An SU(N) antiferromagnet on a graph of seven sites and eight bonds

Each site has one of N colours A, B, …, and Pᵢⱼ swaps two sites. Enclose the lowest eigenvalue E₀ of
  (a) H = P₁₂ + P₁₃ + 4P₂₄ + 3P₃₄ + P₃₅ + 3P₄₆ + 4P₅₆ + P₆₇, with N = 3
  (b) H = 4P₁₂ + 3P₁₃ + P₂₄ + 4P₃₄ + 4P₃₅ + P₄₆ + 3P₅₆ + 4P₆₇, with N = 3
  (c) H = 4P₁₂ + 3P₁₃ + 3P₂₄ + 3P₃₄ + 3P₃₅ + 4P₄₆ + 3P₅₆ + P₆₇, with N = 3
  (d) H = P₁₂ + 3P₁₃ + 3P₂₄ + 2P₃₄ + 3P₃₅ + P₄₆ + 2P₅₆ + P₆₇, with N = 3

Bounds are rounded outwards (lower ones down, upper ones up). Percentages come from the rounded numbers as printed.

(a) Each swap is ±1, so E₀ ≥ −18. A group of sites is classified by Young diagrams of at most N rows, written by their row lengths. The sum of the swaps of a new site with the group equals the content of the new box, its column minus its row (Jucys and Murphy). Too few colours forbid the lowest contents. The swaps of two new sites with a group add up to their two contents minus their own swap, which must be 1 if their boxes share a row and −1 if they share a column. Split H into the left sides of
  P₁₂ + P₁₃ + P₂₄ + P₃₄ ≥ −2: adding 1 and 4 to {2, 3} gives at least 1 − 2 − 1 from (1, 1), −1 + 0 − 1 from (2)
  P₃₄ + P₃₅ + P₄₆ + P₅₆ ≥ −2: adding 3 and 6 to {4, 5} gives at least 1 − 2 − 1 from (1, 1), −1 + 0 − 1 from (2)
  P₂₄ + P₃₄ + P₄₆ ≥ −2: site 4's box has content at least 1 − N = −2
  P₄₆ + P₅₆ + P₆₇ ≥ −2: site 6's box has content at least −2
  2P₂₄ + 2P₅₆ ≥ −4
The shared terms add up: 2 + 1 + 1 = 4 for P₂₄, P₅₆; 1 + 1 + 1 = 3 for P₃₄, P₄₆. So E₀ ≥ −12.

For an upper bound, take the antisymmetric states of colours A on site 1; ABC on sites 2, 3 and 4; ABC on sites 5, 6 and 7. A swap is −1 within a group, and between groups its mean is the chance that the two colours agree. So ⟨H⟩ = 1/3 + 1/3 + 4·(−1) + 3·(−1) + 1/3 + 3·(1/3) + 4·(−1) − 1 = −10.

Hence −12 ≤ E₀ ≤ −10, a gap of 13% of the trial energy's depth below the spectrum's mean (at 6). Numerically (uncertified) E₀ ≈ −10.7953, so the lower bound has 60% of the slack.

(b) Each swap is ±1, so E₀ ≥ −24. Split H into the left sides of
  P₁₂ + P₁₃ + P₂₄ + P₃₄ ≥ −2: adding 1 and 4 to {2, 3} gives at least 1 − 2 − 1 from (1, 1), −1 + 0 − 1 from (2)
  P₃₄ + P₃₅ + P₄₆ + P₅₆ ≥ −2: adding 3 and 6 to {4, 5} gives at least 1 − 2 − 1 from (1, 1), −1 + 0 − 1 from (2)
  2(P₁₃ + P₃₄ + P₃₅) ≥ −4: site 3's box has content at least −2
  3P₁₂ + P₃₅ + 2P₅₆ + 4P₆₇ ≥ −10
Here 3 + 1 = 4 for P₁₂; 1 + 1 + 2 = 4 for P₃₅, P₃₄; 2 + 1 = 3 for P₅₆; 1 + 2 = 3 for P₁₃. So E₀ ≥ −18.

For an upper bound, take the antisymmetric states of colours AB on sites 1 and 2; ABC on sites 3, 4 and 5; AB on sites 6 and 7. So ⟨H⟩ = 4·(−1) + 3·(1/3) + 1/3 + 4·(−1) + 4·(−1) + 1/3 + 3·(1/3) + 4·(−1) = −40/3 ≤ −13.3333.

Hence −18 ≤ E₀ ≤ −13.3333, a gap of 22% of the trial energy's depth below the spectrum's mean (at 8). Numerically E₀ ≈ −15.4524, so the lower bound has 55% of the slack.

(c) Each swap is ±1, so E₀ ≥ −24. Split H into the left sides of
  3(P₁₂ + P₁₃ + P₂₄ + P₃₄) ≥ −6: adding 1 and 4 to {2, 3} gives at least 1 − 2 − 1 from (1, 1), −1 + 0 − 1 from (2)
  2(P₃₄ + P₃₅ + P₄₆ + P₅₆) ≥ −4: adding 3 and 6 to {4, 5} gives at least 1 − 2 − 1 from (1, 1), −1 + 0 − 1 from (2)
  P₄₆ + P₅₆ + P₆₇ ≥ −2: site 6's box has content at least −2
  P₁₂ − 2P₃₄ + P₃₅ + P₄₆ ≥ −5
Here 1 + 3 = 4 for P₁₂; −2 + 3 + 2 = 3 for P₃₄; 1 + 2 = 3 for P₃₅; 1 + 2 + 1 = 4 for P₄₆; 2 + 1 = 3 for P₅₆. So E₀ ≥ −17.

For an upper bound, take the antisymmetric states of colours ABC on sites 1, 2 and 3; ABC on sites 4, 5 and 6; B on site 7. So ⟨H⟩ = 4·(−1) + 3·(−1) + 3·(1/3) + 3·(1/3) + 3·(1/3) + 4·(−1) + 3·(−1) + 1/3 = −32/3 ≤ −10.6666.

Hence −17 ≤ E₀ ≤ −10.6666, a gap of 34% of the trial energy's depth below the spectrum's mean (at 8). Numerically E₀ ≈ −13.5173, so the lower bound has 55% of the slack.

(d) Each swap is ±1, so E₀ ≥ −16. Split H into the left sides of
  P₁₂ + P₁₃ + P₂₄ + P₃₄ ≥ −2: adding 1 and 4 to {2, 3} gives at least 1 − 2 − 1 from (1, 1), −1 + 0 − 1 from (2)
  P₁₃ + P₃₄ + P₃₅ ≥ −2: site 3's box has content at least −2
  P₄₆ + P₅₆ + P₆₇ ≥ −2: site 6's box has content at least −2
  P₁₃ + 2P₂₄ + 2P₃₅ + P₅₆ ≥ −6
Here 1 + 1 + 1 = 3 for P₁₃; 2 + 1 = 3 for P₂₄, P₃₅; 1 + 1 = 2 for P₅₆, P₃₄. So E₀ ≥ −12.

For an upper bound, take the antisymmetric states of colours ABC on sites 1, 3 and 5; AB on sites 2 and 4; BC on sites 6 and 7. So ⟨H⟩ = 1/3 + 3·(−1) + 3·(−1) + 2·(1/3) + 3·(−1) + 1/4 + 2·(1/3) − 1 = −97/12 ≤ −8.0833.

Hence −12 ≤ E₀ ≤ −8.0833, a gap of 29% of the trial energy's depth below the spectrum's mean (at 16/3). Numerically E₀ ≈ −9.9553, so the lower bound has 52% of the slack.